Gap of a valence-bond solid of spin 5/2

An infinite chain repeats the sites A, B, of spins 5/2, 5/2. H = Σhᵢ has 3P(5) on AB and P(2) + 2P(3) + P(4) + 2P(5) on BA, where P(J) projects two neighbours on total spin J. Bound the bulk gap Δ.

All bounds are rounded outwards (lower ones down, upper ones up). The percentage width comes from the printed bounds, as does the percentage after “at least”, which is rounded down.

The ground state Ω has n = 1, 4 spin-½ singlets on AB, BA, which caps J at 4, 1, and is unique by the AKLT argument. With x = Sᵢ·Sᵢ₊₁:
AB: J = 0, 1, 2, 3, 4, 5 has x = −35/4, −31/4, −23/4, −11/4, 5/4, 25/4, so h = (4x + 35)(4x + 31)(4x + 23)(4x + 11)(4x − 5)/38707200
BA: J = 0, 1, 2, 3, 4, 5 has x = −35/4, −31/4, −23/4, −11/4, 5/4, 25/4, so h = −(4x + 35)(4x + 31)(32x³ − 608x² + 3106x − 6355)/4838400

Upper bounds. The single mode ΣuᵢSᵢᶻΩ is orthogonal to Ω. Sᵢᶻ raises a bond's total spin J by at most 1, so the bond costs K|uᵢ − uᵢ₊₁|², with K the product of the top J's probability, the mean squared matrix element and the first penalty. Correlations are ⟨SᵢᶻSⱼᶻ⟩ = (Sᵢ+1)(Sⱼ+1)/3 times −n/(n+2) for each bond between.
bond | J: probability | squared element | K | −n/(n+2)
AB | 0: 1/15, 1: 14/75, 2: 4/15, 3: 7/25, 4: 1/5 | 4 → 5: 55/108 | 11/36 | −1/3
BA | 0: 5/12, 1: 7/12 | 1 → 2: 16/9 | 28/27 | −2/3
For uᵢ = (−1)ⁱ a cell has energy 145/27 and squared norm 21, so Δ ≤ 145/567. Optimizing a plane wave that alters Ω's matrix-product tensors on 1, 2, 3 sites (13, 112, 368 parameters, 0.9 s) gives Δ ≤ 0.2556, 0.206, 0.203 at a phase per cell of 0. On 2 sites, waves with Sᶻ = 0, 1, 2 give 0.206, 0.206, 0.569.

On three sites the penalized spins of the two bonds overlap by 6j symbols. The lowest sectors of h₁ + h₂ with several states in which both bonds can be penalized:
sites | total spin | bond spins | overlaps | least nonzero level
ABA | 5/2 | 5 × 2,3,4,5 | [[5√55/84,5√77/252,√11/84,1/252]] | (E − 1)(E − 2)(1176E³ − 7056E² + 12029E − 5456) = 0, E = 0.7238
ABA | 7/2 | 5 × 2,3,4,5 | [[5√33/42,√77/21,1/7,1/42]] | (E − 1)(E − 2)(196E³ − 1176E² + 1663E − 396) = 0, E = 0.2977
ABA | 9/2 | 5 × 2,3,4,5 | [[√3003/84,√65/12,√91/28,1/12]] | 1
ABA | 11/2 | 5 × 3,4,5 | [[√182/18,√14/6,2/9]] | (E − 2)(6E² − 36E + 37) = 0, E = (18 − √102)/6
ABA | 13/2 | 5 × 4,5 | [[√3/2,1/2]] | 4E² − 24E + 29 = 0, E = (6 − √7)/2
BAB has the same least levels as ABA.
Over all sectors, listed or not, the nonzero levels are at least 0.2976 on ABA and BAB. As H² ≥ Σ(hᵢ + hᵢ₊₁)² − Σhᵢ², and h² is at most its largest weight times h, H² ≥ γH holds with γ, set by AB, equal to 0.2976 + 0.2976 − 3, which is not positive.

Lower bounds. Let εₘ be the least nonzero level of m consecutive terms with open ends. Terms more than 1 apart commute, so their products are ≥ 0, and ‖h‖ ≤ 3. Squaring the block and adding its translates, as Knabe did, then gives Δ ≥ (mεₘ − 3)/(m − 1), which no length below makes positive. More flexibly, a semidefinite program makes Σᵢⱼhᵢhⱼ/(m − |i − j|) − γΣhᵢ/m + Y⊗1 − 1⊗Y ≥ 0 on the block, where Y acts on the excited states of m − 1 terms, within each total spin. Over all translates Y cancels and only distant products are missing, so H² ≥ γH and Δ ≥ γ.
m | largest matrix | εₘ ≥ | its total spin and sites | unknowns in Y | γ | seconds
2 | 6 | 0.2976 | 7/2, ABA | 5 | fails (≈ −1.1) | 0.04
3 | 24 | 0.2569 | 3, ABAB | 118 | 0.0346 | 0.4
4 | 120 | 0.2479 | 7/2, ABABA | 2701 | 0.187 | 8

What mattered at m = 3. Each version of that inequality is limited by a worst block state (uncertified), whose products at distance 0, 1, … add up to about the best γ, in units of its energy. With Y = 0 it has 15, 70, 15% of its energy on successive terms, whereas Y forces equal shares, on average over where the block starts.
version | % of its energy in the leading parts of h | products by distance | γ
Y = 0 | BA(2): 52, AB(5): 30, BA(3): 15, BA(4): 3, the rest: <1 | 1.745, −2.153, 0.080 | none
no products beyond distance 1 | BA(2): 47, AB(5): 35, BA(3): 17, BA(4): 1, the rest: <1 | 1.869, −2.535 | none
full | BA(2): 64, AB(5): 29, BA(3): 7, the rest: <1 | 1.6510, −1.7819, 0.1655 | 0.0346

So 0.187 ≤ Δ ≤ 0.203, a width of 7.9% of the upper bound. The bound from the best explicit u above is too high by at least 25%.